Gap of an XYZ ferromagnet at its factorizing field on the body-centred cubic lattice

Spins ½ sit on the body-centred cubic lattice (each site has 8 neighbours). H sums a term h over the bonds: P + (2/3)Q, where P projects on |↑↑⟩ − 3|↓↓⟩ and Q on the singlet. Bound the least nonzero level Δ in the limit of large tori.

All bounds are rounded outwards (lower ones down, upper ones up). The percentage width comes from the printed bounds.

In Pauli matrices, h = 5/12 − (19/60)XX′ − (1/60)YY′ + (1/12)ZZ′ − (1/5)(Z + Z′). The two uniform products of |↑⟩ ± (√3/3)|↓⟩ have zero energy, and overlap by 1/2 per site.

Upper bounds. Call one ground state's spin 0 and the orthogonal spin 1. Then h gives 01 the energy 19/30 and 11 the energy 2/5, with amplitude −1/30 for 01 ↔ 10 and −√3/5 for 01 ↔ 11. Waves of a few flips become orthogonal to both ground states on large tori. One flip spread evenly over all sites costs 8 × 3/5 = 24/5. The normalized uniform waves of one flip and two on bonds have the matrix [[24/5,−4√3/5], [−4√3/5,139/15]], whose lowest level gives Δ ≤ 4.41. Bloch waves of all configurations within 1, 2, 3 moves of one flip (5, 46, 486 per cell, 0.4 s) give 4.41, 4.38, 4.37, and 90.6% of the best one's weight is on single flips. Allowing up to 4 moves gains nothing in the first 3 digits.

Lower bounds come from H² ≥ γH. In H², products of disjoint bonds are ≥ 0, and adjacent ones obey {h,h′} ≥ −c(h + h′), with c set by the worse parity sector of three spins:
on ↑↑↑, ↓↓↑, ↓↑↓, ↑↓↓: h + h′ = [[6,−9,0,−9], [−9,37,−10,0], [0,−10,20,−10], [−9,0,−10,37]]/30, {h,h′} = [[18,−117,180,−117], [−117,540,−370,181], [180,−370,200,−370], [−117,181,−370,540]]/900, c = 0.3433 ≤ 0.344
Also (2/3)h ≤ h² ≤ h. So each bond is left with γ = 2/3 − 14 × 0.344 ≈ −4.1, which proves nothing.

Knabe's argument squares the star of bonds at each site, which counts each adjacent pair once and each h² twice. The star of 8 has gap ≥ 0.568. Then each bond is left with γ = 0.568 + 0.568 − 1, and Δ ≥ 0.136.
The squares of bonds have gap ≥ 0.795 (a root of 75x³ − 525x² + 1054x − 544). Square each instead, with weight 1/3 so that no product is overcounted, correct the count of h², and pay c for the adjacent pairs left over. Then each bond is left with γ = 4 × 0.795 − 3 − 6 × 0.344 ≈ −1.9, which proves nothing.

A semidefinite program instead splits H² − γH, sharing out its nearby products and each P and Q among clusters so that every cluster's operator is ≥ 0:
clusters added | shapes so far | unknown weights | Δ ≥ | seconds
three connected sites | 3 | 6 | fails (≈ −3.9) | 0.02
a site with its neighbours and all their mutual bonds | 4 | 11 | 0.271 | 2
loops of 4 sites | 6 | 20 | 1.04 | 3
all connected sets of 4 | 16 | 89 | 1.04 | 3
all connected sets of 5 | 77 | 809 | 1.43 | 7
two loops with a common bond, up to 7 sites | 82 | 924 | 2.53 | 8
Without the products of disjoint bonds, the last row would give 0.271.

So 2.53 ≤ Δ ≤ 4.37, a width of 42% of the upper bound.